Levels of a potential that changes its power in two dimensions, bounded by its classical partition function

In the continuum in two dimensions, H = −∇² + V(r) (ħ = 1, mass ½), with V(r) = 30(1 + r²)^(1/4). Bound the lowest level E for |m| = 0, 1, 2, 3, 5, 8 and 10, from integrals of the Boltzmann factor e^(−tV). Errors, in brackets, are relative to the kinetic energy.

Bounds are rounded outwards (lower ones down, upper ones up). Errors come from the printed numbers, unless stated otherwise.

Dividing out r^|m| makes each of these levels a ground state in D = 2 + 2|m| dimensions. There the classical partition function is Z = cJ/t^(D/2), with J = ∫r^(D−1) e^(−tV) dr and c = 2^(1−D)/Γ(D/2). Golden–Thompson gives e^(−tE) ≤ Z for every t (Symanzik's bound). One can instead bound the kinetic energy by the density's entropy (log-Sobolev), and then use Gibbs' variational principle. That raises the bound to E ≥ (D ln(e/2) − ln Z)/t, which is exact for an oscillator. For comparison, Hardy's inequality gives E ≥ min[V + 0.25(D − 2)²/r²]. From above, ψ = e^(−tV/2) has the energy ⟨V⟩ + 0.25t²⟨V′²⟩, where V′ = 15r/(1 + r²)^(3/4). Integrals are enclosed in interval arithmetic, and errors are measured from the middle of a validated node count's interval.

For m = 0, D = 2, c = 1/2 and 34.8932 < E < 34.8933, with a kinetic energy near 2.21.
- Symanzik, at t = 0.59: J ≈ 2.764×10⁻⁹ and ln Z ≈ −19.872, so E ≥ 33.68 (55%).
- Log-Sobolev, at t = 0.46: J ≈ 1.8416×10⁻⁷, so tE is at least about 0.6137 + 15.4241, and E ≥ 34.864 (1.3%). Numerically, Gibbs' step causes 79% of the unrounded error.
- The trial state, at t = 0.46: ⟨V⟩ ≈ 32.6730 and ⟨V′²⟩ ≈ 43.6962, so E ≤ 34.985 (4.2%).

The log-Sobolev bound in the other sectors:
|m| | c | t | J | ln Z | lower
1 | 1/8 | 0.51 | 1.4543×10⁻⁸ | −18.7789 | 39.228 (1.6%)
2 | 1/64 | 0.55 | 3.256×10⁻⁹ | −21.908 | 43.18 (1.9%)
3 | 1/768 | 0.6 | 7.426×10⁻¹⁰ | −25.621 | 46.79 (2.0%)
5 | 1/245760 | 0.69 | 1.193×10⁻¹⁰ | −33.035 | 53.21 (2.0%)
8 | 1/5284823040 | 0.83 | 1.865×10⁻¹¹ | −45.416 | 61.37 (1.9%)
10 | 1/7610145177600 | 0.91 | 1.718×10⁻¹¹ | −53.410 | 66.11 (1.7%)

The other two lower bounds, the trial state's upper bound, and the true level with its uncertified kinetic energy:
|m| | Hardy | Symanzik | trial state | E between | ⟨T⟩
1 | 35.12 (104%) | 37.06 (56%) | 39.52 (5.6%) | 39.2940 and 39.2941 | 4.02
2 | 39.66 (66%) | 40.19 (56%) | 43.63 (6.3%) | 43.282 and 43.283 | 5.51
3 | 43.71 (48%) | 43.09 (57%) | 47.39 (6.9%) | 46.925 and 46.926 | 6.76
5 | 50.75 (30%) | 48.35 (57%) | 54.02 (7.2%) | 53.386 and 53.387 | 8.77
8 | 59.4 (20%) | 55.1 (59%) | 62.35 (7.1%) | 61.573 and 61.574 | 11.0
10 | 64.4 (16%) | 59.2 (58%) | 67.12 (6.6%) | 66.314 and 66.315 | 12.2

Hardy beats Symanzik for |m| = 3, 5, 8 and 10, but never beats log-Sobolev here.